Which solvable potential comes closest to the exponential-cosine screened Coulomb potential?

In the continuum in three dimensions, H = −½∇² + V(r) in atomic units, with V(r) = −e^(−0.005r) cos(0.005r)/r. With n radial nodes, bound the levels (n = 0, ℓ = 1), (n = 1, ℓ = 0), (n = 1, ℓ = 1) and (n = 2, ℓ = 0) by pointwise comparison with solvable potentials. Errors, in brackets, are relative to the binding energy.

Bounds are rounded outwards (lower ones down, upper ones up); bounds on U − W may have an extra margin. Errors and the gap come from the printed numbers.

Let U be V plus the centrifugal term. If U − W ≥ c everywhere, min–max puts each level above c plus W's level, and U − W ≤ c puts it below. Each c is proved in interval arithmetic, for rounded parameters. Only some of the forms tried are listed. On each side the last is the best, leaving aside any that barely improves on a simpler one or whose fitted range far exceeds the state's radius. Errors are measured from the middle of the node count's interval.

For n = 0, ℓ = 1, U = −e^(−0.005r) cos(0.005r)/r + 1/r², and a validated node count gives −0.12000123 < E < −0.12000122.
- The Coulomb form, W = ½[s(s − 1)/r² − b/r], has the level ½[−b²/(2n + 2s)²]. With s = 2 and b = 2: W = 1/r² − 1/r and U − W ≥ 0, tightest at r = ∞. Adding ½[−(2/4)²] ≈ −0.12500 gives E ≥ −0.1250 (4.2%).
- Kratzer, with s = 1.97 and b = 1.94: W = 0.95545/r² − 0.97/r and U − W ≥ −0.00006, tightest at r ≈ 3.0 and ∞. Adding ½[−(1.94/3.94)²] ≈ −0.12122 gives E ≥ −0.1213 (1.1%).
- The oscillator form, W = ½[s(s − 1)/r² + b²r²], has the level ½[b(4n + 2s + 1)]. With s = 2 and b = 0.0639: W = 1/r² + 0.002041605r² and U − W ≤ −0.2347, tightest at r ≈ 6.3. Adding ½[0.0639·5] ≈ 0.1598 gives E ≤ −0.074 (38%).
- Coulomb, with s = 2 and b = 2: W = 1/r² − 1/r and U − W ≤ 0.005, tightest at r = 0. Adding ½[−(2/4)²] ≈ −0.12500000 gives E ≤ −0.1200000 (0.0010%).
- From above, the search found no gain from moving s away from 2 in the Coulomb and oscillator forms.
The gap is 1.1%. This is how far the two best curves lie from U:
r | 1.5 | 2.8 | 4.7 | 7.3 | 11
probability inside r | 2% | 15% | 51% | 85% | 98%
Kratzer, below | 0.00486 | 0.00003 | 0.00069 | 0.00178 | 0.00270
Coulomb, above | 9×10⁻⁸ | 3×10⁻⁷ | 9×10⁻⁷ | 2×10⁻⁶ | 5×10⁻⁶

For n = 1, ℓ = 0, U = −e^(−0.005r) cos(0.005r)/r, and a validated node count gives −0.12000172 < E < −0.12000171.
- Coulomb, with s = 1 and b = 2: W = −1/r and U − W ≥ 0, tightest at r = ∞. Adding ½[−(2/4)²] ≈ −0.12500 gives E ≥ −0.1250 (4.2%).
- Kratzer, with s = 0.99 and b = 1.98: W = −0.00495/r² − 0.99/r and U − W ≥ −0.00006, tightest at r ≈ 0.99 and ∞. Adding ½[−(1.98/3.98)²] ≈ −0.12375 gives E ≥ −0.1239 (3.2%).
- The Eckart form, W = ½[s(s − 1)α²/sinh²(αr) − bα coth(αr)], has the level ½[−b²/(2n + 2s)² − α²(n + s)²] if b > 2α(n + s)². With α = 0.0051, s = 1 and b = 2: W = −0.0051 coth(0.0051r) and U − W ≥ 0.0049999, tightest at r = 0. Adding ½[−(2/4)² − 0.0102²] ≈ −0.1250520 gives E ≥ −0.120053 (0.043%).
- Coulomb, with s = 1 and b = 2: W = −1/r and U − W ≤ 0.005, tightest at r = 0. Adding ½[−(2/4)²] ≈ −0.12500000 gives E ≤ −0.1200000 (0.0014%).

For n = 1, ℓ = 1, U = −e^(−0.005r) cos(0.005r)/r + 1/r², and a validated node count gives −0.05056277 < E < −0.05056276.
- Coulomb, with s = 2 and b = 2: W = 1/r² − 1/r and U − W ≥ 0, tightest at r = ∞. Adding ½[−(2/6)²] ≈ −0.05556 gives E ≥ −0.0556 (10%).
- Kratzer, with s = 1.93 and b = 1.91: W = 0.89745/r² − 0.955/r and U − W ≥ 0, tightest at r ≈ 4.6 and ∞. Adding ½[−(1.91/5.86)²] ≈ −0.05312 gives E ≥ −0.0532 (5.2%).
- Oscillator, with s = 2 and b = 0.011: W = 1/r² + 0.0000605r² and U − W ≤ −0.0692, tightest at r ≈ 20. Adding ½[0.011·9] ≈ 0.04950 gives E ≤ −0.0197 (61%).
- Coulomb, with s = 2 and b = 2: W = 1/r² − 1/r and U − W ≤ 0.005, tightest at r = 0. Adding ½[−(2/6)²] ≈ −0.05555556 gives E ≤ −0.0505555 (0.014%).

For n = 2, ℓ = 0, U = −e^(−0.005r) cos(0.005r)/r, and a validated node count gives −0.050563830 < E < −0.050563829.
- Coulomb, with s = 1 and b = 2: W = −1/r and U − W ≥ 0, tightest at r = ∞. Adding ½[−(2/6)²] ≈ −0.05556 gives E ≥ −0.0556 (10%).
- Kratzer, with s = 0.97 and b = 1.97: W = −0.01455/r² − 0.985/r and U − W ≥ 0, tightest at r = ∞. Adding ½[−(1.97/5.94)²] ≈ −0.05500 gives E ≥ −0.0550 (8.8%).
- Eckart, with α = 0.0051, s = 1 and b = 2: W = −0.0051 coth(0.0051r) and U − W ≥ 0.004999, tightest at r = 0. Adding ½[−(2/6)² − 0.0153²] ≈ −0.055673 gives E ≥ −0.05068 (0.23%).
- Coulomb, with s = 1 and b = 2: W = −1/r and U − W ≤ 0.005, tightest at r = 0. Adding ½[−(2/6)²] ≈ −0.05555556 gives E ≤ −0.0505555 (0.016%).
- Eckart, with α = 0.0018, s = 1 and b = 2: W = −0.0018 coth(0.0018r) and U − W ≤ 0.00500724, tightest at r ≈ 14. Adding ½[−(2/6)² − 0.0054²] ≈ −0.055570136 gives E ≤ −0.05056289 (0.0019%).

By these comparisons, the step from (n = 1, ℓ = 0) up to (n = 0, ℓ = 1) is between −0.0013 and 0.0001, which leaves their order open.